Two-electron density-matrix bounds for nitryl chloride (NO₂Cl), (6e, 6o)

The model geometry is planar C2v, with these bond lengths in Å: N–Cl 1.88; each N–O 1.18. Angle: O1–N–O2 133°. H is the Coulomb Hamiltonian of 6 electrons in the 6 natural orbitals of a ¹A₁ CASSCF/cc-pVDZ solution, with 17 inner orbitals (9 a₁, 3 b₁, 5 b₂) kept full. This finite model is defined by its integrals in double precision, and its lower bounds say nothing about the continuum.

Orbitals (C2v labels; main atomic weights):
1 (a₁): σ(N–O); O 2p 52%, N 2s 26%
2 (b₂): σ(N–O); O 2p 62%, N 2p 36%
3 (a₂): nonbonding π; O 2p 99%
4 (b₁): π*(N–O); O 2p 53%, N 2p 41%
5 (a₁): σ*(N–O); O 2p 39%, N 2s 35%
6 (b₂): σ*(N–O); N 2p 41%, O 2p 33%, non-valence 12%

The determinant Φ with occupations |222000⟩ lies at −663.5063 hartree. E is H's lowest singlet eigenvalue, in millihartree (mEh) from there, and −E will be called the correlation energy. How closely does each positivity condition bound E, and what does it forbid?

Energy bounds are rounded outwards (lower ones down, upper ones up). The gaps and percentages that follow come from the printed numbers, and are rounded down where marked ≥.

⟨H⟩ is linear in the one- and two-electron density matrices (the moments), so its minimum under conditions that every state obeys is a lower bound, here certified in interval arithmetic. The minimizing moments are called the optimum. With annihilators a, occupations n = a†a and their total N, ⟨B†B⟩ ≥ 0 for any linear combination B of monomials aa (D), a†a† (Q) or a†a (G). For aaa (T1) or a†aa (T2), the three-electron terms cancel in ⟨B†B + BB†⟩ ≥ 0. The moments are spin-invariant, and obey the sum rules ⟨X(N − 6)⟩ = ⟨XS_z⟩ = 0 for X = 1 or a†a. So the 6 electrons form 6 singlet and 9 triplet pairs, as do the 6 holes. The 117 distinct moments fill blocks of these sizes.
operators | A₁ | A₂ | B₁ | B₂
D, Q, spin 0 | 8 | 4 | 4 | 5
D, Q, spin 1 | 2 | 4 | 4 | 5
G, spin 0 | 10 | 8 | 8 | 10
G, spin 1 | 10 | 8 | 8 | 10
T1, spin 1/2 | 18 | 17 | 17 | 18
T1, spin 3/2 | 4 | 6 | 6 | 4
T2, spin 1/2 | 56 | 52 | 52 | 56
T2, spin 3/2 | 22 | 23 | 23 | 22

H couples Φ by V = 189 mEh to a function with occupations |220200⟩ that lies Δ = 751 above it, so those two alone reach about Δ/2 − √(V² + Δ²/4) = −45. Full CI (52 ¹A₁ functions) gives a state Ψ with the leading weights |222000⟩ 0.938, |220200⟩ 0.039, |211110⟩ 0.0091, |112011⟩ 0.0050, |022020⟩ 0.0023, |202002⟩ 0.0022 and occupations 1.987, 1.977, 1.910, 0.090, 0.024, 0.013. Ψ proves E ≤ −102.950 and is numerically exact, so a lower bound's gap to that is its own slack. Among cheaper upper bounds, CISD (18 functions) gives −99.4, CISDT (34 functions) gives −99.9 and CISDTQ (49 functions) gives −102.921.

In the ladder, Pauli caps each spin orbital at one electron. An eigenvalue is the least value of a condition's mean square over B with coefficients of norm 1, and the last column has those below −10⁻⁵ of the next two conditions, at each optimum.
conditions | E ≥ | gap | gap over −E | seconds | eigenvalues
D | −3339 | 3236.05 | 3143% | 0.02 | Q −2.0, G −6.0
D+Pauli | −2022 | 1919.05 | 1864% | 0.02 | Q −1.0, G −3.1
DQ | −359 | 256.05 | 249% | 0.02 | G −0.31, T1 −0.14
DG | −110.98 | 8.03 | 7.8% | 0.03 | Q −0.026, T1 −0.022
DQG | −109.06 | 6.11 | 5.9% | 0.05 | T1 −0.0049, T2 −0.0060
DQG+T1 | −105.19 | 2.24 | 2.2% | 0.1 | T2 −0.0024
DQG+T2 | −103.302 | 0.352 | 0.34% | 0.3 | –
DQG+T1+T2 | −103.302 | 0.352 | 0.34% | 0.3 | –

D alone lets orbital 2 [σ(N–O)] hold 2.90 electrons, and Pauli closes 41% of the D gap.

The D+Pauli optimum violates Q, for example on orbitals 1, 2 [σ(N–O)]. Take B₁ = a†₂↑a†₂↓ and B₂ = a†₁↑a†₁↓.
rounded mean of | Ψ | D+Pauli
B₁†B₁ = (1−n₂↑)(1−n₂↓) = 1 − n₂↑ − n₂↓ + n₂↑n₂↓ | 0.004 | 0.662
B₂†B₂ = (1−n₁↑)(1−n₁↓) = 1 − n₁↑ − n₁↓ + n₁↑n₁↓ | 0.003 | 0.242
B₁†B₂ = a₂↓a₂↑a†₁↑a†₁↓ = a†₁↑a†₁↓a₂↓a₂↑ | 0.003 | −1.374
In the last column the cross term's size exceeds the Cauchy–Schwarz limit √(0.662×0.242) = 0.400. For B = B₁ + B₂, ⟨B†B⟩ = 0.662 + 0.242 − 2×1.374 = −1.844, against 0.013 in Ψ. In all, Q closes 87% of the D+Pauli gap. Imposing this 2×2 block alone gives E ≥ −1708, or 19% of the gain from Q. All of Q on these 2 orbitals gives E ≥ −1375, or 39% of that gain.

The DQ optimum violates G, for example on orbitals 2 [σ(N–O)], 3 [nonbonding π], 4 [π*(N–O)] and 5 [σ*(N–O)]. Take B₁ = a†₄↑a₃↑, B₂ = a†₃↓a₄↓ and B₃ = a†₂↑a₅↑.
rounded mean of | Ψ | DQ
B₁†B₁ = n₃↑(1−n₄↑) = n₃↑ − n₃↑n₄↑ | 0.955 | 0.943
B₂†B₂ = (1−n₃↓)n₄↓ = n₄↓ − n₃↓n₄↓ | 0.045 | 0.057
B₃†B₃ = (1−n₂↑)n₅↑ = n₅↑ − n₂↑n₅↑ | 0.007 | 0.056
B₁†B₂ = a†₃↑a₄↑a†₃↓a₄↓ = a†₃↑a†₃↓a₄↓a₄↑ | −0.193 | −0.258
B₁†B₃ = a†₃↑a₄↑a†₂↑a₅↑ = −a†₂↑a†₃↑a₅↑a₄↑ | −0.041 | −0.231
B₂†B₃ = a†₄↓a₃↓a†₂↑a₅↑ = −a†₂↑a†₄↓a₅↑a₃↓ | 0.010 | 0.000
For B = B₁ + 2B₂ + 2B₃, the last column gives ⟨B†B⟩ = 0.943 + 4×0.057 + 4×0.056 − 4×0.258 − 4×0.231 + 8×0.000 = −0.561, against 0.307 in Ψ. In all, G closes 98% of the DQ gap. Imposing this 3×3 block alone gives E ≥ −323, or 14% of the gain from G. All of G on these 4 orbitals gives E ≥ −256.4, or 41% of that gain.

The DG optimum violates Q, for example on orbitals 1 [σ(N–O)], 3 [nonbonding π] and 4 [π*(N–O)]. Take B₁ = a†₄↑a†₄↓, B₂ = a†₃↑a†₃↓ and B₃ = a†₁↑a†₁↓.
rounded mean of | Ψ | DG
B₁†B₁ = (1−n₄↑)(1−n₄↓) = 1 − n₄↑ − n₄↓ + n₄↑n₄↓ | 0.949 | 0.948
B₂†B₂ = (1−n₃↑)(1−n₃↓) = 1 − n₃↑ − n₃↓ + n₃↑n₃↓ | 0.040 | 0.041
B₃†B₃ = (1−n₁↑)(1−n₁↓) = 1 − n₁↑ − n₁↓ + n₁↑n₁↓ | 0.003 | 0.003
B₁†B₂ = a₄↓a₄↑a†₃↑a†₃↓ = a†₃↑a†₃↓a₄↓a₄↑ | −0.193 | −0.198
B₁†B₃ = a₄↓a₄↑a†₁↑a†₁↓ = a†₁↑a†₁↓a₄↓a₄↑ | −0.010 | −0.055
B₂†B₃ = a₃↓a₃↑a†₁↑a†₁↓ = a†₁↑a†₁↓a₃↓a₃↑ | 0.002 | −0.004
For B = B₁ + 3B₂ + 3B₃, the last column gives ⟨B†B⟩ = 0.948 + 9×0.041 + 9×0.003 − 6×0.198 − 6×0.055 − 18×0.004 = −0.246, against 0.154 in Ψ. In all, Q closes 24% of the DG gap. Imposing this 3×3 block alone gives E ≥ −110.66, or 17% of the gain from Q. All of Q on these 3 orbitals gives E ≥ −110.66, or 17% of that gain.

The DQG optimum violates T1, for example on orbitals 1 [σ(N–O)], 3 [nonbonding π] and 4 [π*(N–O)]. Take B₁ = a₄↑a₁↓a₁↑ and B₂ = a₄↑a₃↓a₃↑ (braces are anticommutators).
rounded mean of | Ψ | DQG
{B₁†, B₁} = n₁↑n₁↓n₄↑ + (1−n₁↑)(1−n₁↓)(1−n₄↑) = 1 − n₁↑ − n₁↓ − n₄↑ + n₁↑n₁↓ + n₁↑n₄↑ + n₁↓n₄↑ | 0.0462 | 0.0464
{B₂†, B₂} = n₃↑n₃↓n₄↑ + (1−n₃↑)(1−n₃↓)(1−n₄↑) | 0.0002 | −0.0003
{B₁†, B₂} = [n₄↑ + (1−n₄↑)]a†₁↑a†₁↓a₃↓a₃↑ = a†₁↑a†₁↓a₃↓a₃↑ | 0.0024 | 0.0090
The last column's −0.0003 for B₂ is already impossible, and the cross term makes it worse. For B = B₁ − 4B₂, ⟨B†B + BB†⟩ = 0.0464 − 16×0.0003 − 8×0.0090 = −0.0304, against 0.0302 in Ψ. In all, T1 closes 63% of the DQG gap. Imposing this 2×2 block alone gives E ≥ −108.76, or 7.8% of the gain from T1. All of T1 on these 3 orbitals gives E ≥ −108.50, or 14% of that gain.

The DQG optimum violates T2, for example on orbitals 2 [σ(N–O)], 3 [nonbonding π] and 4 [π*(N–O)]. Take B₁ = a†₂↓a₄↓a₃↑ and B₂ = a†₂↑a₄↑a₃↑.
rounded mean of | Ψ | DQG
{B₁†, B₁} = (1−n₂↓)n₃↑n₄↓ + n₂↓(1−n₃↑)(1−n₄↓) = n₂↓ − n₂↓n₃↑ − n₂↓n₄↓ + n₃↑n₄↓ | 0.0045 | 0.0027
{B₂†, B₂} = (1−n₂↑)n₃↑n₄↑ + n₂↑(1−n₃↑)(1−n₄↑) | 0.0004 | 0.0000
{B₁†, B₂} = −[n₃↑ + (1−n₃↑)]a†₂↑a†₄↓a₄↑a₂↓ = −a†₂↑a†₄↓a₄↑a₂↓ | −0.0009 | −0.0025
In the last column B₂ has a mean square of about zero, which by Cauchy–Schwarz leaves no room for such a cross term. For B = B₁ + B₂, ⟨B†B + BB†⟩ = 0.0027 + 0.0000 − 2×0.0025 = −0.0023, against 0.0031 in Ψ. In all, T2 closes 94% of the DQG gap. Imposing this 2×2 block alone gives E ≥ −108.96, or 1.7% of the gain from T2. All of T2 on these 3 orbitals gives E ≥ −108.79, or 4.7% of that gain.

The DQG+T1 optimum violates T2, for example on orbitals 1, 2 [σ(N–O)], 3 [nonbonding π] and 5, 6 [σ*(N–O)]. Take B₁ = a†₃↓a₅↑a₃↑, B₂ = a†₂↓a₆↑a₁↑ and B₃ = a†₂↓a₅↑a₂↑, with {B₁†, B₂} = 0.
rounded mean of | Ψ | DQG+T1
{B₁†, B₁} = n₃↑(1−n₃↓)n₅↑ + (1−n₃↑)n₃↓(1−n₅↑) = n₃↓ − n₃↑n₃↓ + n₃↑n₅↑ − n₃↓n₅↑ | 0.006503 | 0.006424
{B₂†, B₂} = n₁↑(1−n₂↓)n₆↑ + (1−n₁↑)n₂↓(1−n₆↑) | 0.004932 | 0.005219
{B₃†, B₃} = n₂↑(1−n₂↓)n₅↑ + (1−n₂↑)n₂↓(1−n₅↑) | 0.003606 | 0.003311
{B₁†, B₃} = [n₅↑ + (1−n₅↑)]a†₂↓a†₃↑a₃↓a₂↑ = a†₂↓a†₃↑a₃↓a₂↑ | −0.001174 | −0.001231
{B₂†, B₃} = [(1−n₂↓) + n₂↓]a†₁↑a†₆↑a₅↑a₂↑ = a†₁↑a†₆↑a₅↑a₂↑ | −0.003988 | −0.004019
For B = B₁ + 4B₂ + 5B₃, the last column gives ⟨B†B + BB†⟩ = 0.006424 + 16×0.005219 + 25×0.003311 − 10×0.001231 − 40×0.004019 = −0.000367, against 0.004305 in Ψ. In all, T2 closes 84% of the DQG+T1 gap. Imposing this 3×3 block alone gains next to nothing. All of T2 on these 5 orbitals gives E ≥ −105.14, or 2.6% of the gain from T2.

The optima's moments, here and above, are uncertified. In this selection, n with no arrow counts both spins, and S is an orbital's spin.
rounded mean of | Ψ | DQG+T1+T2 | DQG+T1 | DQG | DQ
n₁ | 1.987 | 1.986 | 1.986 | 1.984 | 1.911
n₂ | 1.977 | 1.976 | 1.975 | 1.975 | 1.887
n₃ | 1.910 | 1.910 | 1.906 | 1.904 | 1.887
n₄ | 0.090 | 0.090 | 0.094 | 0.096 | 0.113
n₅ | 0.024 | 0.024 | 0.026 | 0.026 | 0.113
n₆ | 0.013 | 0.013 | 0.013 | 0.015 | 0.089
a†₄↑a†₄↓a₃↓a₃↑ | −0.193 | −0.193 | −0.198 | −0.199 | −0.258
a†₅↑a†₅↓a₁↓a₁↑ | −0.049 | −0.050 | −0.052 | −0.062 | −0.224
a†₆↑a†₆↓a₂↓a₂↑ | −0.047 | −0.048 | −0.050 | −0.059 | −0.222
S₃·S₄ | −0.008 | −0.008 | −0.008 | −0.008 | 0.000
S₂·S₅ | −0.005 | −0.005 | −0.006 | −0.007 | 0.001

So −103.302 ≤ E ≤ −102.950. CISD provably holds at least 99.4/109.06 ≥ 91.1% of the correlation energy by DQG, and 99.4/103.302 ≥ 96.2% by DQG+T1+T2.